Contact forces on a line: energy bounds for ABC with masses 3 : 1 : 1

Particles on a continuous line, at zero total momentum, have H = Σpᵢ²/2mᵢ − Σgᵢⱼ δ(xᵢ − xⱼ), with ħ = 1, masses m_A = 3, m_B = 1 and m_C = 1, and couplings g_AC = 2, g_BC = 1 and g_AB = 1, 2 or 5. Bound the bottom E of the spectrum of ABC, and test its stability.

Bounds given as decimals are rounded outwards (lower ones down, upper ones up), and decimal values of ε down. Percentages come from the printed numbers.

Pairs. If the kinetic energy is shared out as Σaᵢⱼpᵢⱼ², with pᵢⱼ conjugate to xᵢ − xⱼ, each attractive pair contributes at least −g²/4a. With μ the reduced mass, the naive a = 1/(4μ) drops the pairs' overall motion, and Hall and Post's a = (mᵢ + mⱼ)/(2μΣm) does not. Their optimized version also mixes spectators' momenta into each pᵢⱼ (particles are numbered alphabetically). Percentages are gaps to the best upper bound, relative to its size.
For g_AB = 1, the attractive pairs AB, AC and BC get a = (1/3, 1/3, 1/2) and E ≥ −3/4 − 3 − 1/2 = −17/4 (63%), or a = (8/15, 8/15, 2/5) and E ≥ −15/32 − 15/8 − 5/8 = −95/32 (14%). With p₁₂ = (p₁ − p₂)/2 + (9/28)p₃, p₁₃ = (p₁ − p₃)/2 + (3/16)p₂ and p₂₃ = (p₂ − p₃)/2 − (3/17)p₁, the shares can be a = (0.4067, 0.6078, 0.4382), rounded down, and E ≥ −2.831 (8.4%).
For g_AB = 2, the attractive pairs AB, AC and BC get a = (1/3, 1/3, 1/2) and E ≥ −3 − 3 − 1/2 = −13/2 (63%), or a = (8/15, 8/15, 2/5) and E ≥ −15/8 − 15/8 − 5/8 = −35/8 (9.4%). With p₁₂ = (p₁ − p₂)/2 + (3/11)p₃, p₁₃ = (p₁ − p₃)/2 + (3/11)p₂ and p₂₃ = (p₂ − p₃)/2, the shares can be a = (0.55326, 0.55326, 0.33927), rounded down, and E ≥ −4.352 (8.8%).
For g_AB = 5, the attractive pairs AB, AC and BC get a = (1/3, 1/3, 1/2) and E ≥ −75/4 − 3 − 1/2 = −89/4 (81%), or a = (8/15, 8/15, 2/5) and E ≥ −375/32 − 15/8 − 5/8 = −455/32 (16%). With p₁₂ = (p₁ − p₂)/2 + (1/4)p₃, p₁₃ = (p₁ − p₃)/2 + (5/12)p₂ and p₂₃ = (p₂ − p₃)/2 + (2/7)p₁, the shares can be a = (0.6530, 0.4889, 0.2218), rounded down, and E ≥ −12.75 (3.8%).

Orderings. Cut space into the orderings of the particles, and split each contact's g into shares y and y′ for the two orderings that meet there. In one ordering, give the particles numbers u that step up by y from left to right. Completing the squares |∂ᵢΨ + 2mᵢuᵢΨ|², with Σmu shifted to 0, absorbs those shares and leaves the energy ε = −2[Σmu² − (Σmu)²/Σm], so E ≥ min ε. One choice is y = g/2. Another is Barta's, 2mᵢuᵢ = −∂ᵢ ln ψ for ψ = exp(−Σκᵢⱼ|xᵢ − xⱼ|) with κ = μg, and then ε is ψ's local energy. Mirror images are counted together.
For g_AB = 1, κ = 3/4 (AB), 3/2 (AC) and 1/2 (BC).
ordering | ε for y = g/2 | 2mu from ψ | its ε
ABC | −8/5 | −9/4, 1/4, 2 | −23/8
ACB | −4 | −9/4, 1, 5/4 | −17/8
BAC | −12/5 | −5/4, −3/4, 2 | −23/8
Halving is limited by ACB, where u = (0, 1, 3/2) and E ≥ −2[13/4 − (5/2)²/5] = −4 (53%). Barta's choice is limited by ABC, and gives E ≥ −23/8 (10%).
For g_AB = 2, κ = 3/2 (AB), 3/2 (AC) and 1/2 (BC).
ordering | ε for y = g/2 | 2mu from ψ | its ε
ABC | −4 | −3, 1, 2 | −4
ACB | −4 | −3, 1, 2 | −4
BAC | −4 | −2, 0, 2 | −4
The local energy is the same in every ordering, so ψ is the exact ground state.
For g_AB = 5, κ = 15/4 (AB), 3/2 (AC) and 1/2 (BC).
ordering | ε for y = g/2 | 2mu from ψ | its ε
ABC | −92/5 | −21/4, 13/4, 2 | −95/8
ACB | −4 | −21/4, 1, 17/4 | −113/8
BAC | −68/5 | −17/4, 9/4, 2 | −95/8
Halving is limited by ABC, where u = (0, 5/2, 3) and E ≥ −2[61/4 − (11/2)²/5] = −92/5 (50%). Barta's choice is limited by ACB, and gives E ≥ −113/8 (15%).

Best shares. Maximizing min ε, with y + y′ ≥ g at each contact, is a convex problem, whose solution is rounded here. The last column compares its multipliers with the orderings' probabilities in the best one-term trial state, each rounded so that they add up to 1. For g_AB = 1:
ordering | y | ε | probability
ABC | 0.492, 0.817 | −2.614 | 0.245 / 0.236
ACB | 0.946, 0.183 | −2.617 | 0.326 / 0.346
BAC | 0.508, 1.054 | −2.619 | 0.429 / 0.418
So E ≥ −2.619, and with six decimals in y, E ≥ −2.6169 (0.23%, 0.05 s).
For g_AB = 5:
ordering | y | ε | probability
ABC | 2.495, −0.513 | −12.29 | 0.357 / 0.362
ACB | 1.284, 1.513 | −12.29 | 0.196 / 0.181
BAC | 2.505, 0.716 | −12.30 | 0.447 / 0.457
So E ≥ −12.30, and with six decimals in y, E ≥ −12.2905 (0.073%, 0.01 s).

Upper bounds. The state exp(−Σ c × gap between neighbours) is continuous if each rate c depends only on the two groups that the gap separates, and an ordering then has weight Π1/c, as does its mirror image.
For g_AB = 1, ψ has c = 9/4 (A|BC), 5/4 (B|AC) and 2 (C|AB), and the weighted mean of its ε gives E ≤ −229/88. Rates (2.3, 1.3, 1.9) give −2.6072, and a sum of six such terms gives −2.6109 (0.5 s).
For g_AB = 5, ψ has c = 21/4 (A|BC), 17/4 (B|AC) and 2 (C|AB), and the weighted mean of its ε gives E ≤ −12.26. Rates (5.3, 4.2, 2.1) give −12.2741, and a sum of six such terms gives −12.2815 (0.6 s).

Result. The same method bounds the fragments, whose energies are the break-up thresholds. For g_AB = 1, −2.6169 ≤ E ≤ −2.6109. The thresholds obey E(AC) ≥ −3/2, E(AB) ≥ −3/8 and E(BC) ≥ −1/4, so ABC is stable by at least 1.1. For g_AB = 2, E = −4. The thresholds obey E(AB) ≥ −3/2, E(AC) ≥ −3/2 and E(BC) ≥ −1/4, so ABC is stable by at least 2.5. For g_AB = 5, −12.2905 ≤ E ≤ −12.2815. The thresholds obey E(AB) ≥ −75/8, E(AC) ≥ −3/2 and E(BC) ≥ −1/4, so ABC is stable by at least 2.9.